Exactly solvable pieces for the spin-2 Heisenberg model on the star lattice with centred triangles, J = (1, 1, 1)

Spins 2 sit on the infinite star lattice with centred triangles. Its 2D cell has eight sites (A1 to A6, B1, B2), and A6(0,−1) is A6 shifted by (0,−1) cells. Each cell's 15 bonds form three symmetry classes:
class 1, J₁ = 1: A1–A2, A1–A3, A2–A3, A4–A5, A4–A6, A5–A6 (making triangles)
class 2, J₂ = 1: A1–A6(0,−1), A2–A4, A3–A5(−1,0) (making dimers)
class 3, J₃ = 1: A1–B1, A2–B1, A3–B1, A4–B2, A5–B2, A6–B2 (spokes, making three-arm stars)
H = Σ J Sᵢ·Sⱼ counts each bond once, with ħ = 1. Bound the ground-state energy per site, e.

Decimal bounds are rounded outwards (lower ones down, upper ones up). Gaps and percentages come from the printed numbers.

Let cₖ be the mean of ⟨S·S⟩ over class k. The classes have 3/4, 3/8 and 3/4 bonds per site, so e = (3/4)c₁ + (3/8)c₂ + (3/4)c₃. An operator inequality on a small piece, averaged over its symmetry copies, constrains c₁, c₂ and c₃ in any state. Minimizing e under such constraints gives a lower bound. A piece's sites are numbered as listed, and a sum of spins shares its letter with its quantum number.

Single bonds allow −6 ≤ c₁, c₂, c₃ ≤ 4, so e ≥ −45/4, with the optimum c = (−6, −6, −6).

Stars.
(a) On the three-arm star {B1, A1, A2, A3}, K = S₂+S₃+S₄ and T = S₁+K give S₁·K = (1/2)T(T+1) − (1/2)K(K+1) − 3, with minimum −14 at (K, T) = (6, 4) (next −12 at (5, 3), then −10 at (4, 2)). Its three bonds of class 3 give 3c₃ ≥ −14, which the last optimum's −18 violates.
(b) On the four-arm star {A1, A2, A3, B1, A6(0,−1)}, K = S₂+S₃+S₄+S₅ and T = S₁+K give S₁·K = (1/2)T(T+1) − (1/2)K(K+1) − 3, with minimum −18 at (K, T) = (8, 6) (next −16 at (7, 5), then −14 at (6, 4)). Its bonds 1–2, 1–3 (class 1), 1–5 (class 2) and 1–4 (class 3) give 2c₁ + c₂ + c₃ ≥ −18, which the last optimum's −24 violates.
By (a) and (b), e = (1/8)(3c₃) + (3/8)(2c₁ + c₂ + c₃) ≥ −7/4 − 27/4 = −17/2, now at c = (−14/3, −4, −14/3).

Simplices.
(c) On the tetrahedron {A1, A2, A3, B1}, T = S₁+S₂+S₃+S₄ gives S₁·S₂ + S₁·S₃ + S₁·S₄ + S₂·S₃ + S₂·S₄ + S₃·S₄ = (1/2)T(T+1) − 12, with minimum −12 at T = 0 (next −11 at 1, then −9 at 2). Its bonds 1–2, 1–3, 2–3 (class 1) and 1–4, 2–4, 3–4 (class 3) give 3c₁ + 3c₃ ≥ −12, which the last optimum's −28 violates.
By c₂ ≥ −6 and (c), e = (3/8)c₂ + (1/4)(3c₁ + 3c₃) ≥ −9/4 − 3 = −21/4, now at c = (0, −6, −4).

Complete multipartite pieces.
(d) On the square {A1, A2, A3, B1} (opposite corners first), K = S₁+S₂, L = S₃+S₄ and T = K+L give K·L = (1/2)T(T+1) − (1/2)L(L+1) − (1/2)K(K+1), with minimum −20 at (K, L, T) = (4, 4, 0) (next −19 at (4, 4, 1)). Its bonds 1–3, 2–3 (class 1) and 1–4, 2–4 (class 3) give 2c₁ + 2c₃ ≥ −20, which the last optimum's −8 satisfies.
They gain nothing, as c = (0, −6, −4) still satisfies the one inequality kept for these pieces.

Pieces with weighted inner bonds.
(e) On the 5-site piece {A1, A6(0,−1), A2, A3, B1}, K = S₃+S₄+S₅, L = S₂+K and T = S₁+L give S₁·L + S₃·S₄ + S₃·S₅ + S₄·S₅ = (1/2)T(T+1) − (1/2)L(L+1) + (1/2)K(K+1) − 12, with minimum −16 at (K, L, T) = (1, 3, 1) and (2, 4, 2) (next −15 at (0, 2, 0) and (3, 5, 3)). Its bonds 1–3, 1–4, 3–4 (class 1), 1–2 (class 2) and 1–5, 3–5, 4–5 (class 3) give 3c₁ + c₂ + 3c₃ ≥ −16, which the last optimum's −18 violates.
By c₂ ≥ −6 and (e), e = (1/8)c₂ + (1/4)(3c₁ + c₂ + 3c₃) ≥ −3/4 − 4 = −19/4, now at c = (−1/3, −6, −3).

Trial states give upper bounds.
Put A3, A4, A6 and B1 down and A1, A2, A5 and B2 up in every cell. Then 4 of 6, 3 of 3 and 4 of 6 bonds are antiparallel, so c = (−4/3, −4, −4/3) and e ≤ −7/2 = −3.5.
On each antiparallel bond, with i up and j down, now apply exp(−2iθ SˣᵢSʸⱼ), and write s = sin θ, u = cos θ. These gates commute, and a partner of spin S shortens a site's mean spin by u^(2S). Summing 2S over a site's partners gives m = 12 (A1, A2, A3, A4, A5, A6) and 8 (B1, B2). With g = uᵐ⁻¹, a gated bond's ⟨S·S⟩ is multiplied by gᵢgⱼ + s(gᵢ + gⱼ), and any other's by u^(2S) for each partner that its ends don't share:
  c₁ = (4/3)u⁸ − (8/3)u²² − (16/3)su¹¹
  c₂ = −4u²² − 8su¹¹
  c₃ = (4/3)u⁴ − (8/3)u¹⁸ − (8/3)su⁷ − (8/3)su¹¹
At s = 0.1, c ≈ (−1.61143, −4.33833, −1.63902) and e ≤ −4.0647.
Or isolate the two-arm stars {A2, A1, A4} and {A3, B1, A5(−1,0)} and the bond {A6, B2}, repeated in every cell. Rotation-averaged ground states make all other bonds vanish. On {A2, A1, A4}, K = S₂+S₃ and T = S₁+K give S₁·K = (1/2)T(T+1) − (1/2)K(K+1) − 3, with minimum −10 at (K, T) = (4, 2). So e ≤ (−2 × 10 − 6)/8 = −13/4 = −3.25.

Each row keeps the pieces above it, except in the last column. Gaps run from the exact fractions above to the −4.0647 of the gated state, relative to its magnitude.
pieces added | inequalities kept for these pieces (the strongest for each left side) | e ≥ | gap | e ≥ from these and single bonds
single bonds | 6 | −11.2500 | 177% | −11.2500
stars | 9 | −8.5000 | 109% | −8.5000
simplices | 3 | −5.2500 | 29% | −5.2500
complete multipartite pieces | 1 | −5.2500 | 29% | −9.7500
pieces with weighted inner bonds | 113 | −4.7500 | 17% | −4.7500
The last column also rests on:
  for complete multipartite pieces, e = (3/8)c₂ + (3/8)(2c₁ + 2c₃) ≥ −9/4 − 15/2 = −39/4
Of the inequalities kept in all rows together, 121 aren't printed above, as no bound in the table needs them.

So −4.7500 ≤ e ≤ −4.0647. The gated state leaves slack 1.6617 in c₂ ≥ −6 and 1.9103 in (e). Multiplied by 1/8 and 1/4, that is 30% and 70% of the gap of 0.6853. With e ≤ −4.0647, the inequalities above force c₁ ≤ 2.248; c₂ ≤ −2.839; −4.667 ≤ c₃ ≤ 3.581.

Varying J₂ alone needs no new inequality. The bound is then a broken line:
J₂ | optimal c | e ≥
0 to 2/3 | (−2, −4, −2) | −3 − (3/2)J₂
2/3 to 2 | (−1/3, −6, −3) | −5/2 − (9/4)J₂